Bottom of the lowest band, from local energies, in a one-dimensional lattice with a centre of inversion

A particle in the infinite continuum has H = −∇² + V, where

V = −0.1 C₁
C₁ = cos x

Here x is the position times the lattice's wave number b, and energies are in units of ħ²b²/2m. Bound the least energy E₀, which is measured from V's mean.

Bounds are rounded outwards (lower ones down, upper ones up). Percentages come from the printed numbers.

Term by term, V ≥ v = −(0.1×1) = −0.1. To improve on E₀ ≥ −0.1, write H = (∇ + ∇S)†·(∇ + ∇S) + ε, with S real and periodic. Here ε = V + ∇²S − |∇S|² is the local energy of exp(−S). The first term is nonnegative and annihilates exp(−S), so min ε ≤ E₀ ≤ max ε (Barta).

Build S from C₁. Each symmetrized wave C below has −∇²C = tC, so its coefficient in ∇Cᵢ·∇Cⱼ is that in CᵢCⱼ times (tᵢ + tⱼ − t)/2.

wave | t | size at most
C₁ | 1 | 1
C₂ = cos 2x | 4 | 1

C₁² = 1/2 + (1/2) C₂, so |∇C₁|² = 1/2 − (1/2) C₂

For S = s₁C₁, ε has mean −0.5 s₁², and its terms include C₁ times −0.1 − s₁.

The coefficient −0.1 would make ∇²S cancel V. Taking just that, S = −0.1 C₁ gives
ε = −0.005 + 0.005 C₂.
The waves add up to at most 0.005000 in size, so E₀ ≥ −0.01000.

Tuned for the true minimum, S = −0.097 C₁ gives
ε = −0.0047045 − 0.003 C₁ + 0.0047045 C₂.
At x = π/2, ε ≈ −0.00941, and subdivision proves −0.00965 ≤ ε ≤ 0.0031 everywhere.

Since min ε is concave in S, it can be maximized numerically, and then proved by subdivision. The listed waves join S in order of their terms' sizes in the last ε above. The shortfall is measured from the upper end of −0.00497833 ≤ E₀ ≤ −0.00497832, which Ritz's method and a Schur complement give in 59 fully symmetric functions (the ground state is positive, so it has that symmetry).

waves in S | rounded coefficient of C₁ | E₀ ≥ | relative shortfall | time
C₁ | −0.097 | −0.00965 | 94% | 6 ms
+ C₂ | −0.100 | −0.00523 | 5.1% | 7 ms
+ 2 more from the previous row's ε | −0.100 | −0.00497881 | 0.0098% | 9 ms

Add one wave to C₁ and optimize again. C₂ with a rounded coefficient of 0.0012 gives E₀ ≥ −0.00523 (removing 95% of the shortfall).

Second-order perturbation theory gives −0.1²×(1/2)/1 ≈ −0.005000, which is provably too low, by about 0.44% of |E₀|.